Where Temple's bound loses for ¹A₁, ³B₂ and ¹B₂ in Li₂H⁵⁺ (isosceles triangle with apex angle 90°, R = 1 bohr)

Two electrons move in the continuum around fixed nuclei: Li(1) and Li(2) are each a distance R from H, at an angle of 90°, where R = 1. In atomic units Ĥ = h₁ + h₂ + 1/r₁₂, with h = −∇²/2 − 3/r_Li(1) − 1/r_H − 3/r_Li(2). Energies omit the nuclear repulsion, 2·3/1 + 9/1.4142 ≈ 12.364. The point group is C2v, with Li(1) at (0, 0.71, −0.10), H at (0, 0, 0.61) and Li(2) at (0, −0.71, −0.10). In each of the sectors ¹A₁ (totally symmetric), ³B₂ (transforming like y) and ¹B₂, the levels are E₀ ≤ E₁ ≤ …, with each multiplet counted once. How is a trial function's residual spread over kinetic energy, and what does weighting it gain?

Bounds are rounded outwards (lower ones and ρ down, upper ones up), and gaps and percentages come from the printed numbers. Gaps, w and w·m are rounded up, and shares of ‖r‖² down.

Certified lower bounds on the levels of h include −8.109 (1a₁), −7.205 (1b₂), −4.426 (2a₁) and −2.836 (2b₂). Their sums bound the levels of Ĥ, as the repulsion is positive. Bazley's projection, 1/r₁₂ ≥ (Q r₁₂ Q)⁻¹ with Q spanned by the pairs of 36 orbitals, restores part of it:

sector | some low configurations without repulsion | Bazley's E₀ ≥ | Bazley's E₁ ≥
¹A₁ | (1a₁)² −16.218, (1b₂)² −14.410, 1a₁ 2a₁ −12.535 | −15.098 | −13.142
³B₂ | 1a₁ 1b₂ −15.314, 1b₂ 2a₁ −11.631, 1a₁ 2b₂ −10.945 | −14.565 | −10.842
¹B₂ | 1a₁ 1b₂ −15.314, 1b₂ 2a₁ −11.631, 1a₁ 2b₂ −10.945 | −13.715 | −10.791

For a normalized ψ of K symmetrized correlated Gaussians, λ = ⟨Ĥ⟩ is an upper bound and r = (Ĥ − λ)ψ is the residual. If λ < ρ ≤ E₁, then (Ĥ − E₀)(Ĥ − ρ) ≥ 0, which gives Temple's E₀ ≥ λ − ‖r‖²/(ρ − λ). Even with half its kinetic energy, h is certified to stay above −13.3. So with T the electrons' kinetic energy and any s > 0, Ĥ + c ≥ (T + s)/2 for c = 26.6 + s/2. Dividing the product by Ĥ + c discounts the residual's short wavelengths, and gives the weighted bound E₀ ≥ λ − μ(ρ + c)/(ρ − λ) for a certified μ ≥ 2⟨r|(T + s)⁻¹|r⟩. Both norms are rounded up far enough to cover the rounding of λ.

Both norms come from m(t) = ⟨r|exp(−tT)|r⟩, in which kinetic energies above about 1/t are damped: ‖r‖² = m(0), and μ must be at least 2∫exp(−st)m(t)dt over t > 0. That integrand is convex, so trapezoids overestimate it, and any μ ≥ Σ w·m will do. The weight w is exp(−st) times the lengths of the intervals beside t, with 2/s for the unbounded one. Each sector's first table has m for several bases, and that sum for the largest, all rounded up. Its second compares some smaller bases' gaps with their error, estimated by the height δ of their λ above the best one.

¹A₁ has ρ = −13.142, s = 5 and c = 29.1:

t | m, K = 16 | m, K = 64 | m, K = 256 | w | w·m
0 | 9.39 | 1.61 | 0.327 | 1.00×10⁻⁶ | 3.27×10⁻⁷
1×10⁻⁶ | not computed | not computed | 0.00943 | 5.00×10⁻⁶ | 4.72×10⁻⁸
5×10⁻⁶ | not computed | not computed | 0.00318 | 1.90×10⁻⁵ | 6.05×10⁻⁸
2×10⁻⁵ | not computed | 0.130 | 0.00136 | 9.50×10⁻⁵ | 1.30×10⁻⁷
0.0001 | 2.54 | 0.0452 | 0.000525 | 0.000480 | 2.52×10⁻⁷
0.0005 | 0.947 | 0.0128 | 0.000209 | 0.00190 | 3.98×10⁻⁷
0.002 | 0.349 | 0.00440 | 7.96×10⁻⁵ | 0.00941 | 7.50×10⁻⁷
0.01 | 0.0800 | 0.00130 | 2.10×10⁻⁵ | 0.0457 | 9.60×10⁻⁷
0.05 | 0.0134 | 0.000248 | 3.66×10⁻⁶ | 0.148 | 5.42×10⁻⁷
0.2 | 0.00196 | 2.41×10⁻⁵ | 3.95×10⁻⁷ | 0.203 | 8.02×10⁻⁸

The sum is at most 3.55×10⁻⁶. With μ = 3.55×10⁻⁶ and λ = −15.0509154 the gap is 3.55×10⁻⁶·15.958/1.9089154 ≤ 0.0000297, against Temple's 0.327/1.9089154 ≤ 0.172. So E₀ ∈ [−15.0509451, −15.0509154].

K | λ | δ | ‖r‖² | μ | Temple gap/δ | weighted gap/δ
1 | −14.149 | 0.902 | 38.0 | 1.37 | 42 | 24
2 | −14.732 | 0.319 | 38.6 | 0.546 | 76 | 17
4 | −14.939 | 0.112 | 26.7 | 0.215 | 133 | 17
8 | −15.021 | 0.0299 | 19.1 | 0.0667 | 340 | 19

³B₂ has ρ = −10.842, s = 5 and c = 29.1:

t | m, K = 16 | m, K = 64 | m, K = 256 | w | w·m
0 | 7.77 | 1.17 | 0.343 | 2.00×10⁻⁷ | 6.86×10⁻⁸
2×10⁻⁷ | not computed | not computed | 0.0292 | 1.00×10⁻⁶ | 2.92×10⁻⁸
1×10⁻⁶ | not computed | not computed | 0.00535 | 4.80×10⁻⁶ | 2.57×10⁻⁸
5×10⁻⁶ | not computed | 0.0915 | 0.00143 | 1.90×10⁻⁵ | 2.72×10⁻⁸
2×10⁻⁵ | not computed | 0.0430 | 0.000570 | 9.50×10⁻⁵ | 5.42×10⁻⁸
0.0001 | 0.969 | 0.0156 | 0.000260 | 0.000480 | 1.25×10⁻⁷
0.0005 | 0.320 | 0.00412 | 0.000106 | 0.00190 | 2.02×10⁻⁷
0.002 | 0.138 | 0.00149 | 3.76×10⁻⁵ | 0.00941 | 3.54×10⁻⁷
0.01 | 0.0369 | 0.000407 | 7.36×10⁻⁶ | 0.0457 | 3.37×10⁻⁷
0.05 | 0.00594 | 6.25×10⁻⁵ | 8.58×10⁻⁷ | 0.148 | 1.27×10⁻⁷
0.2 | 0.000740 | 5.90×10⁻⁶ | 8.03×10⁻⁸ | 0.203 | 1.64×10⁻⁸

The sum is at most 1.37×10⁻⁶. With μ = 1.37×10⁻⁶ and λ = −14.54696399 the gap is 1.37×10⁻⁶·18.258/3.70496399 ≤ 0.00000676, against Temple's 0.343/3.70496399 ≤ 0.0926. So E₀ ∈ [−14.54697075, −14.54696399].

K | λ | δ | ‖r‖² | μ | Temple gap/δ | weighted gap/δ
4 | −14.487 | 0.0600 | 28.4 | 0.122 | 130 | 10
8 | −14.534 | 0.0130 | 13.7 | 0.0270 | 285 | 10
16 | −14.5445 | 0.00246 | 7.77 | 0.00587 | 853 | 12
32 | −14.54667 | 0.000294 | 2.47 | 0.000728 | 2268 | 12
64 | −14.546938 | 2.60×10⁻⁵ | 1.17 | 7.01×10⁻⁵ | 12146 | 13

¹B₂ has ρ = −10.791, s = 5 and c = 29.1:

t | m, K = 16 | m, K = 64 | m, K = 256 | w | w·m
0 | 7.70 | 1.46 | 0.318 | 1.00×10⁻⁶ | 3.18×10⁻⁷
1×10⁻⁶ | not computed | not computed | 0.00858 | 5.00×10⁻⁶ | 4.29×10⁻⁸
5×10⁻⁶ | not computed | not computed | 0.00248 | 1.90×10⁻⁵ | 4.72×10⁻⁸
2×10⁻⁵ | not computed | 0.119 | 0.00104 | 9.50×10⁻⁵ | 9.88×10⁻⁸
0.0001 | 1.56 | 0.0480 | 0.000392 | 0.000480 | 1.89×10⁻⁷
0.0005 | 0.673 | 0.0138 | 0.000164 | 0.00190 | 3.12×10⁻⁷
0.002 | 0.307 | 0.00447 | 6.89×10⁻⁵ | 0.00941 | 6.49×10⁻⁷
0.01 | 0.0784 | 0.00108 | 1.87×10⁻⁵ | 0.0457 | 8.55×10⁻⁷
0.05 | 0.0126 | 0.000179 | 2.69×10⁻⁶ | 0.148 | 3.99×10⁻⁷
0.2 | 0.00161 | 2.00×10⁻⁵ | 2.37×10⁻⁷ | 0.203 | 4.82×10⁻⁸

The sum is at most 2.96×10⁻⁶. With μ = 2.96×10⁻⁶ and λ = −13.5508943 the gap is 2.96×10⁻⁶·18.309/2.7598943 ≤ 0.0000197, against Temple's 0.318/2.7598943 ≤ 0.116. So E₀ ∈ [−13.5509140, −13.5508943].

K | λ | δ | ‖r‖² | μ | Temple gap/δ | weighted gap/δ
1 | −12.764 | 0.787 | 44.2 | 1.37 | 28 | 16
2 | −13.333 | 0.218 | 37.4 | 0.404 | 67 | 13
4 | −13.470 | 0.0809 | 23.2 | 0.141 | 107 | 12
8 | −13.523 | 0.0279 | 18.0 | 0.0526 | 236 | 13
16 | −13.5457 | 0.00519 | 7.70 | 0.0115 | 539 | 15

At most 2.72 m(t) of ‖r‖² can lie at kinetic energies T < 1/t, so the rest lies higher. That share is shown for the largest basis, using a lower bound on its ‖r‖². The table also gives the factors by which the error and the two norms fall as K grows, and the enclosure's width relative to the ionization energy (the ion's ground energy, from a separate trial function, less this level's upper bound: −8.105 + 15.050 = 6.945 for ¹A₁, −8.105 + 14.546 = 6.441 for ³B₂, −8.105 + 13.550 = 5.445 for ¹B₂).

sector | share of ‖r‖² | K | δ falls by | μ by | ‖r‖² by | width | seconds for the largest basis
¹A₁ | 1 − 2.72·0.00943/0.326 ≥ 92% at T > 1000000 | 2 → 8 | 11 | 8.2 | 2.0 | 0.00043% | 45
³B₂ | 1 − 2.72·0.0292/0.341 ≥ 76% at T > 5000000 | 16 → 64 | 95 | 84 | 6.6 | 0.00010% | 45
¹B₂ | 1 − 2.72·0.00858/0.317 ≥ 92% at T > 1000000 | 4 → 16 | 16 | 12 | 3.0 | 0.00036% | 45